Moment hierarchy for the spin-1/2 Heisenberg model on a modulated face-centred cubic lattice, J = (−0.6, 1)

Spins 1/2 sit on an infinite face-centred cubic lattice with a periodic pattern of couplings. Its 3D cell has four sites (A1 to A4), and A2(0,1,0) is A2 shifted by (0,1,0) cells. Each cell's 24 bonds form two symmetry classes:
class 1, J₁ = −0.6: A1–A2, A1–A2(0,1,0), A1–A3, A1–A3(1,0,0), A1–A4(1,0,0), A1–A4(1,0,−1), A2–A3, A2–A3(0,0,1), A2–A4(0,−1,0), A2–A4(1,−1,0), A3–A4(0,0,−1), A3–A4(0,−1,−1) (making a connected net)
class 2, J₂ = 1: A1–A2(0,0,−1), A1–A2(0,1,−1), A1–A3(0,1,0), A1–A3(1,1,0), A1–A4, A1–A4(0,0,−1), A2–A3(1,0,0), A2–A3(1,0,1), A2–A4, A2–A4(1,0,0), A3–A4, A3–A4(0,−1,0) (making a connected net)
H = Σ J Sᵢ·Sⱼ counts each bond once, with ħ = 1. Bound the ground-state energy per site, e.

Bounds and proved ranges are rounded outwards (lower ends down, upper ends up), and a tiny safety margin can shift even round values. Gaps and percentages come from the printed numbers.

Let c₁, c₂ be the means of ⟨S·S⟩ over each class. Then e = −1.8 c₁ + 3c₂. Adding angular momenta shows −c₁ ≥ −1/4 on a bond and 3c₂ ≥ −3/4 on a triangle (A1, A2(0,0,−1), A4(0,0,−1)). Multiplying by 1.8 and 1 and summing gives e ≥ −1.2000.

Any state bounds e from above. These repeat a unit along the given cell vectors, perhaps with commuting or disjoint gates on top, so that interval arithmetic can evaluate them on the infinite lattice.
optimized unit | repeated by | e ≤
20 unentangled spins | (1,0,0) (0,2,−1) (0,1,2) | −0.4158
eight spins with 48 commuting gates exp(−iθSᶻSᶻ), one a bond, in local axes | (1,0,0) (0,1,0) (0,0,2) | −0.5732
one 16-site cluster | (1,1,−1) (1,0,1) (1,−1,−1) | −0.5236
one 16-site cluster joined by four 4-site gates | (1,1,−1) (1,0,1) (1,−1,−1) | −0.5578

The matrix ⟨P†Q⟩ over any list of operators is positive semidefinite in every state. A ground state averaged over symmetries keeps its energy, so entries can be equated under translations and 12 point operations, and many vanish or coincide by spin symmetries and time reversal. Optimizing over the remaining entries, or moments, is a semidefinite program, whose dual certificate is verified in interval arithmetic. The list is centred on A1, with 1 included, and reach is the sum of an operator's sites' distances from the centre, in bonds. For example, with A1, A2, A4 as sites 0 to 2, the matrix's real part, summed over components, includes
P \ Q | S₀ | S₁ | S₂ | iS₀×S₁ | iS₀×S₂
S₀ | 3/4 | c₁ | c₂ | −c₁ | −c₂
S₁ | c₁ | 3/4 | c₂ | c₁ | 0
S₂ | c₂ | c₂ | 3/4 | 0 | c₂
iS₀×S₁ | −c₁ | c₁ | 0 | 3/8 − (1/2)c₁ | (1/2)c₂
iS₀×S₂ | −c₂ | 0 | c₂ | (1/2)c₂ | 3/8 − (1/2)c₂

rung | operators added (how many) | moments | e ≥ | relative gap to −0.5732 | uncertified c₁, c₂ | seconds
1 | Sᵢ to reach 1 (13) | 9 | −1.2601 | 120% | 0.15, −0.33 | <0.1
2 | Sᵢ·Sⱼ on bonds to reach 3 (120) | 569 | −0.8932 | 56% | 0.08, −0.25 | 0.3
3 | Sᵢ×Sⱼ on bonds to reach 2 (36) | 750 | −0.8373 | 46% | 0.08, −0.23 | 0.6
4 | rank-2 SᵢSⱼ on bonds to reach 2 (36) | 750 | −0.8373 | 46% | 0.08, −0.23 | 0.5
5 | three-spin products to reach 2 (264) | 1231 | −0.7673 | 34% | 0.08, −0.21 | 3
6 | Sᵢ·Sⱼ on bonds to reach 4 (216); Sᵢ×Sⱼ on bonds to reach 4 (216); rank-2 SᵢSⱼ on bonds to reach 4 (216) | 3757 | −0.7319 | 28% | 0.07, −0.20 | 43
Rank 2 is the symmetric traceless part of the tensor product. Three-spin products live on connected triples, as Sᵢ(Sⱼ·Sₖ) and Sᵢ·(Sⱼ×Sₖ). The levels of a triangle require 3c₂ ≥ −0.75, but rung 1 has −0.99. Rung 2 has −0.75.

Starting from rung 5's −0.7673, each group of operators is either dropped or extended by one shell, and the extensions' gains were used to choose rung 6:
operators | e ≥ if dropped | next reach (how many) | moments | e ≥ if extended
Sᵢ | −0.7687 | 2 (55) | 2758 | −0.7503
Sᵢ·Sⱼ on bonds | −0.7828 | 4 (216) | 1817 | −0.7620
Sᵢ×Sⱼ on bonds | −0.7716 | 3 (120) | 1999 | −0.7358
rank-2 SᵢSⱼ on bonds | −0.7673 | 3 (120) | 1999 | −0.7673
three-spin products | −0.8373 | not run | – | –
Dropping three-spin products costs most, 0.07 or 36% of that rung's gap. Of the extensions that were run, that of Sᵢ×Sⱼ on bonds gains most, 0.0315 or 16% of that rung's gap. Adding Sᵢ·Sⱼ on bonds gained 0.3669 at first, but only 0.0155 of that is lost by dropping them now.

Rung 6 raises the −1.2000 worked out above to −0.7319, with a separate certificate that isn't printed. So −0.7319 ≤ e ≤ −0.5732, which is 0.1574 to 0.3161 below the unentangled state's −0.4158. Diagonalizing 16 sites with periods (1,1,1) (1,1,−1) (1,−1,1) gives an uncertified −0.6413. Minimizing and maximizing a mean under rung 5 and e ≤ −0.5732 bounds it too.
symmetry-averaged mean | rung 6, uncertified | best trial state | proved range
c₁ | 0.070 | 0.079 | −0.036 to 0.128
c₂ | −0.202 | −0.144 | −0.219 to −0.114
S·S on A1–A1(1,0,0) (2 steps) | 0.008 | not run | −0.314 to 0.211
S·S on A1–A2(1,0,0) (2 steps) | −0.079 | not run | −0.251 to 0.193

At other values of the spin S, rung 5 and a state with commuting gates, its repeating unit and angles chosen afresh for each row, give these bounds, beside the rung's uncertified means, all divided by S²:
S | e/S² ≥ | e/S² ≤ | relative gap | c₁ | c₂ | S·S on A1–A1(1,0,0)
1 | −2.4961 | −1.9441 | 28% | 0.28 | −0.67 | 0.06
3/2 | −2.2424 | −1.8342 | 22% | 0.26 | −0.59 | 0.06
2 | −2.1086 | −1.7878 | 18% | 0.25 | −0.55 | 0.06
5/2 | −2.0259 | −1.7600 | 15% | 0.25 | −0.53 | 0.06
3 | −1.9697 | −1.7415 | 13% | 0.24 | −0.51 | 0.07